Certified bond orders and charges of 1H-azepine in the Hubbard model

The molecule is C₆H₇N, with the SMILES C1=CC=CNC=C1. Its seven heavy atoms, numbered in that order, have one π orbital each, and the seven bonds are 1–2–…–7 and 1–7. The Hamiltonian is H = −t Σ hᵢⱼ + Σ εᵢnᵢ + U Σ nᵢ↑nᵢ↓, where hᵢⱼ = Σσ (c†ᵢσ cⱼσ + h.c.) hops along a bond. Here t = 1 and U = 1, so energies are in units of t. The site energy εᵢ is −2 on nitrogen 5, and 0 elsewhere.

Consider the lowest state of this finite lattice model with eight π electrons and total spin S = Sᶻ = 0, or the equal mixture if there are several. We bound its expectation values of 11 local operators X, such as h₃₄, n₅, n₄↑n₄↓ and S₃·S₄. A bond's order is ⟨hᵢⱼ⟩/2.

Bounds are rounded outwards (lower ones down, upper ones up). Ratios and percentages come from the printed numbers.

The Hückel levels are −2.834, −1.657, −1.247, 0, 0.445, 1.491 and 1.802, so eight free electrons close a shell below a gap of 0.445. Atom by atom, the frontier orbitals are (0.38, 0.38, −0.38, −0.38, 0.38, −0.38, −0.38) at 0 and (0.42, −0.42, −0.23, 0.52, 0, −0.52, 0.23) at 0.445. A Lanczos vector of spin 0 over 1225 determinants shows that the lowest singlet has ⟨H⟩ ≤ −9.1833, against −9.0375 for the best determinant found, a correlation energy of 0.1458. So that singlet's ⟨X⟩ lies between the least and greatest values over all moments that obey its ceiling on ⟨H⟩, make ⟨A†B⟩ a positive semidefinite matrix, and have ⟨A†Z⟩ = 0 for Z = Σnᵢ − 8 and the total Sᶻ and S⁺. They are also invariant under spin rotations and the symmetry (1↔2, 3↔7, 4↔6). A and B run over 1, cᵢσ, nᵢ, nᵢ↑nᵢ↓, cᵢ↑cᵢ↓ and the spins Sᵢ and the families below, together with adjoints, spin-rotated images and i ↔ j.

level | added | moments | ⟨H⟩ ≥ | room under the ceiling | room/correlation energy | seconds for all X
1 | nᵢ↓cᵢ↑ on the 7 atoms | 122 | −9.3511 | 0.1678 | 115% | 1.7
2 | Sᶻᵢcⱼ↑ + S⁻ᵢcⱼ↓ on the 7 bonds; Sᶻᵢcₖ↑ + S⁻ᵢcₖ↓ on the 7 pairs i, k two bonds apart | 409 | −9.2119 | 0.0286 | 20% | 11
3 | c†c and cc on all 21 pairs (the D, Q and G conditions); c†ⱼ↓cᵢ↑cᵢ↓ on the 7 bonds; nᵢcⱼ↑ on the 7 bonds | 1099 | −9.1865 | 0.0032 | 2.2% | 95
4 | stationarity conditions, ⟨[H, A†B]⟩ = 0, true of any eigenstate, for A and B of the form cᵢ↑ or nᵢ↓cᵢ↑ | 1099 | −9.1861 | 0.0028 | 1.9% | 90

Each end of each interval on ⟨X⟩ has its own verified certificate.

X | free electrons | level 1 | level 2 | level 3 | level 4 | symmetry-averaged trial state
h₁₂ | 1.658 | [0.77, 1.82] | [1.36, 1.73] | [1.550, 1.659] | [1.584, 1.629] | 1.612
h₁₇ | 0.799 | [0.52, 1.41] | [0.65, 1.00] | [0.733, 0.844] | [0.769, 0.808] | 0.784
h₃₄ | 1.728 | [1.03, 1.80] | [1.48, 1.75] | [1.6321, 1.7043] | [1.6537, 1.6869] | 1.6751
h₄₅ | 0.535 | [0.32, 1.04] | [0.46, 0.76] | [0.5363, 0.6267] | [0.5745, 0.5881] | 0.5796
h₃₄ − h₄₅ | 1.193 | [0.07, 1.38] | [0.77, 1.24] | [1.0217, 1.1529] | [1.0663, 1.1109] | 1.0955
n₄ | 0.883 | [0.74, 1.20] | [0.852, 1.045] | [0.9089, 0.9727] | [0.9365, 0.9454] | 0.9401
n₅ | 1.847 | [1.47, 1.94] | [1.708, 1.876] | [1.7882, 1.8404] | [1.8121, 1.8182] | 1.8162
n₄↑n₄↓ | 0.195 | [0.03, 0.30] | [0.118, 0.217] | [0.1518, 0.1849] | [0.1667, 0.1706] | 0.1689
n₅↑n₅↓ | 0.853 | [0.49, 0.94] | [0.720, 0.879] | [0.7960, 0.8451] | [0.8186, 0.8246] | 0.8226
S₃·S₄ | −0.280 | [−0.60, 0.60] | [−0.396, −0.285] | [−0.3632, −0.3311] | [−0.3500, −0.3427] | −0.3473
S₄·S₅ | −0.027 | [−0.46, 0.46] | [−0.078, −0.007] | [−0.0387, −0.0230] | [−0.0338, −0.0263] | −0.0296

Level 1 proves that bond 3–4 has a higher order than 4–5. Level 2 proves that the interaction lowers ⟨S₃·S₄⟩. Level 3 proves that the interaction lowers ⟨n₄↑n₄↓⟩ and that atom 4 has a positive π charge. Subtracting level 4's intervals of h₃₄ and h₄₅ would give [1.0656, 1.1124], 1.05 times as wide as bounding the difference itself. Stationarity narrows the intervals by 52% for S₄·S₅ up to 88% for n₅.

A worse trial state raises the ceiling. At level 3 the interval for h₄₅ then grows like this:

ceiling raised by | room | interval | width/√room
0 | 0.0032 | [0.5363, 0.6267] | 1.6
0.003 | 0.0062 | [0.5184, 0.6446] | 1.6
0.009 | 0.0122 | [0.4929, 0.6701] | 1.6
0.05 | 0.0532 | [0.3970, 0.7666] | 1.6

From the first row to the third, the width goes as the room to the power 0.50, near the ½ expected if the least energy at fixed ⟨X⟩ is quadratic in ⟨X⟩.